A hexagon in the magnetic field B = 0.5

The vertices are (0, 0), (6, 0), (8, 6), (3, 7), (2, 6) and (0, 1). Bound the lowest eigenvalue λ₁ of the continuum (−i∇ − A)², with curl A = B and hard walls.

Bounds, including that on |A|, are rounded outwards (lower ones down, upper ones up). Percentages come from the printed bounds.

The flux is 0.5×40/2π = 3.18 quanta. Take A = B(0.1x − 0.5y + 1.2, 0.5x − 0.1y − 1.7).

corner | A/B | squared
(0, 0) | (1.2, −1.7) | 4.33
(6, 0) | (1.8, 1.3) | 4.93
(8, 6) | (−1, 1.7) | 3.89
(3, 7) | (−2, −0.9) | 4.81
(2, 6) | (−1.6, −1.3) | 4.25
(0, 1) | (0.7, −1.8) | 3.73

So |A| ≤ 2.23B, and by the triangle inequality no √λₙ moves faster than 2.23 per unit of B. If the bound so carried for level n exceeds Ritz value n − 1, Lehmann–Goerisch restores tight lower bounds below n. Each step thus spends at least one level. At B = 0, where Lehmann–Goerisch starts the chain from Liu's bound on a higher level, 0.50602 ≤ λ₁ ≤ 0.50604. Each row carries one bound to the next field, checks it against the Ritz value below it, and encloses λ₁ there.

at the old B | new B | carried bound | Ritz | λ₁
λ₂₀ ≥ 7.815 | 0.005 | (√7.815 − 0.01115)² ≥ 7.752 | λ₁₉ ≤ 7.512 | 0.5060 to 0.5061
λ₁₉ ≥ 7.444 | 0.015 | (√7.444 − 0.0223)² ≥ 7.322 | λ₁₈ ≤ 7.204 | 0.5061 to 0.5062
λ₁₈ ≥ 7.137 | 0.035 | (√7.137 − 0.0446)² ≥ 6.900 | λ₁₇ ≤ 6.805 | 0.5067 to 0.5068
λ₁₇ ≥ 6.747 | 0.06 | (√6.747 − 0.05575)² ≥ 6.460 | λ₁₆ ≤ 6.390 | 0.5082 to 0.5083
λ₁₆ ≥ 6.327 | 0.095 | (√6.327 − 0.07805)² ≥ 5.940 | λ₁₅ ≤ 5.863 | 0.5116 to 0.5117
λ₁₅ ≥ 5.821 | 0.105 | (√5.821 − 0.0223)² ≥ 5.713 | λ₁₄ ≤ 5.675 | 0.5128 to 0.5129
λ₁₄ ≥ 5.620 | 0.135 | (√5.620 − 0.0669)² ≥ 5.307 | λ₁₃ ≤ 5.269 | 0.5173 to 0.5174
λ₁₃ ≥ 5.233 | 0.155 | (√5.233 − 0.0446)² ≥ 5.030 | λ₁₂ ≤ 4.991 | 0.5209 to 0.5210
λ₁₂ ≥ 4.954 | 0.175 | (√4.954 − 0.0446)² ≥ 4.757 | λ₁₁ ≤ 4.720 | 0.5249 to 0.5250
λ₁₁ ≥ 4.695 | 0.23 | (√4.695 − 0.12265)² ≥ 4.178 | λ₁₀ ≤ 4.146 | 0.5386 to 0.5387
λ₁₀ ≥ 4.127 | 0.27 | (√4.127 − 0.0892)² ≥ 3.772 | λ₉ ≤ 3.744 | 0.5508 to 0.5509
λ₉ ≥ 3.731 | 0.3 | (√3.731 − 0.0669)² ≥ 3.477 | λ₈ ≤ 3.440 | 0.5611 to 0.5612
λ₈ ≥ 3.428 | 0.325 | (√3.428 − 0.05575)² ≥ 3.224 | λ₇ ≤ 3.204 | 0.5705 to 0.5706
λ₇ ≥ 3.194 | 0.4 | (√3.194 − 0.16725)² ≥ 2.624 | λ₆ ≤ 2.599 | 0.6027 to 0.6028
λ₆ ≥ 2.593 | 0.435 | (√2.593 − 0.07805)² ≥ 2.347 | λ₅ ≤ 2.326 | 0.6198 to 0.6199
λ₅ ≥ 2.320 | 0.49 | (√2.320 − 0.12265)² ≥ 1.961 | λ₄ ≤ 1.923 | 0.6490 to 0.6492
λ₄ ≥ 1.920 | 0.5 | (√1.920 − 0.0223)² ≥ 1.858 | λ₃ ≤ 1.500 | 0.654729 to 0.654735

After 17 steps with 581 quintic functions (3.1 s), 0.654729 ≤ λ₁ ≤ 0.654735, a width of 0.0040% of the magnetic shift, which is about 0.654735 − 0.50602 = 0.148715. Also 0.9899 ≤ λ₂ ≤ 0.9900 and 1.499 ≤ λ₃ ≤ 1.500. The Landau bound λ₁ ≥ B reaches 76% of λ₁, and the diamagnetic bound, which is the field-free 0.50602, reaches 77%. Uncertified, the field-free state has the position covariance C ≈ [1.24, 0.26; 0.26, 1.42], so its shift B² det C/tr C ≈ 0.159 in the best linear gauge is 1.07 times the true one.